First stop band for sound in a laminate of five layers

Longitudinal waves cross an infinite laminate of period 1, obeying −(p u′)′ = λ w u with λ = (2πν)². Its layers have thicknesses d = 0.1, 0.3, 0.25, 0.15 and 0.2, moduli p = 1, 2, 4, 20 and 5, and densities w = 12, 1.5, 12, 12 and 12. Bound the frequencies ν₁ and ν₂ at the edges of the first gap.

Bounds are rounded outwards (lower ones down, upper ones up). Percentages come from the printed numbers, and those after “at least” are rounded down.

The edges are the two lowest antiperiodic eigenvalues λⱼ = 1/xⱼ, and by Hadamard's theorem the period's transfer matrix has (2 + tr T)/4 = Π(1 − λxⱼ). A layer with r = d/p, m = wd and φ² = λrm multiplies (u, pu′) by [[cos φ, r sin φ/φ], [−λm sin φ/φ, cos φ]]. The running product T is a power series with exact rational coefficients, shown here cut short and rounded:

through layer | r | m | T₁₁ | T₁₂ | T₂₁ | T₂₂
1 | 0.1 | 1.2 | 1 − 0.06λ + 0.0006λ² | 0.1 − 0.002λ | −1.2λ + 0.024λ² | 1 − 0.06λ + 0.0006λ²
2 | 0.15 | 0.45 | 1 − 0.27375λ + 0.0084398λ² | 0.25 − 0.0160625λ | −1.65λ + 0.0965625λ² | 1 − 0.13875λ + 0.0042211λ²
3 | 0.0625 | 3 | 1 − 0.470625λ + 0.044827λ² | 0.3125 − 0.050125λ | −4.65λ + 1.1663λ² | 1 − 0.9825λ + 0.090319λ²
4 | 0.0075 | 1.8 | 1 − 0.51225λ + 0.056836λ² | 0.32 − 0.05962λ | −6.45λ + 2.0488λ² | 1 − 1.5518λ + 0.18845λ²
5 | 0.04 | 2.4 | 1 − 0.81825λ + 0.16789λ² | 0.36 − 0.13769λ | −8.85λ + 3.6262λ² | 1 − 2.3678λ + 0.41869λ²

The full, unrounded product has
(2 + tr T)/4 ≈ 1 − 0.7965 λ + 0.146645 λ² − 0.0107309 λ³ + 0.000418398 λ⁴ − 1.00966×10⁻⁵ λ⁵ + …

The xⱼ are the Green's operator's eigenvalues, all positive, and Newton's identities give its traces sₙ = Σ xⱼⁿ:
s₁ = Σr Σm/4 = 0.36×8.85/4 = 0.7965
s₂ ≈ 0.7965 s₁ − 0.146645 × 2 ≈ 0.341122
s₃ ≈ 0.7965 s₂ − 0.146645 s₁ + 0.0107309 × 3 ≈ 0.187094
s₄ ≈ 0.7965 s₃ − 0.146645 s₂ + 0.0107309 s₁ − 0.000418398 × 4 ≈ 0.105870
s₅ ≈ 0.7965 s₄ − 0.146645 s₃ + 0.0107309 s₂ − 0.000418398 s₁ + 1.00966×10⁻⁵ × 5 ≈ 0.0602668

Since x₁ ≤ s₁, ν₁ ≥ 0.178 (Lyapunov, Krein). The ratio sₙ/sₙ₋₁ bounds x₁ from below, being a weighted mean of the xⱼ. Likewise the roots of (s₃ − xs₂)(s₅ − xs₄) = (s₄ − xs₃)² are Ritz values, and bound x₁ and x₂ from below. From these s₂ to s₅, x² − 0.67604x + 0.060427 ≈ 0, so x₁ ≥ 0.57003 and x₂ ≥ 0.106. Each leaves less of s₅ for the other: x₁⁵ + x₂⁵ ≤ s₅, with x₂ ≤ x₁, gives x₁ ≤ 0.57016 and x₂ ≤ 0.153. The exact traces confirm all four. Without rounding, in terms of ν = 1/(2π√x), and ending at other traces, against a true gap of about 0.2489 (uncertified, from the roots of 2 + tr T):

last trace | ν₁ | ν₂ | share of the gap proved
1 | ≥ 0.178 | ≥ 0.252 | none
2 | [0.208, 0.244] | ≥ 0.252 | 3.21%
3 | [0.2104, 0.2150] | ≥ 0.300 | 34.2%
4 | [0.21073, 0.21118] | [0.351, 0.651] | 56.2%
5 | [0.210776, 0.210800] | [0.409, 0.489] | 79.6%
6 | [0.2107803, 0.2107815] | [0.441, 0.467] | 92.5%
7 | [0.2107805, 0.2107807] | [0.4544, 0.4612] | 97.9%
8 | [0.2107805, 0.2107806] | [0.4583, 0.4601] | 99.4%
9 | [0.2107805, 0.2107806] | [0.45932, 0.45978] | 99.9%

Nine traces take 56 ms and forbid 0.2107806 < ν < 0.45932, a band 74% as wide as its central frequency. By their upper bounds, the two edges supply at least 71% and 15% of s₁, and 99% and 0.91% of s₃. The travel time is Σ√(rm) ≈ 0.346 + 0.260 + 0.433 + 0.116 + 0.310, so Bragg's condition gives ν ≈ 0.341, inside the gap.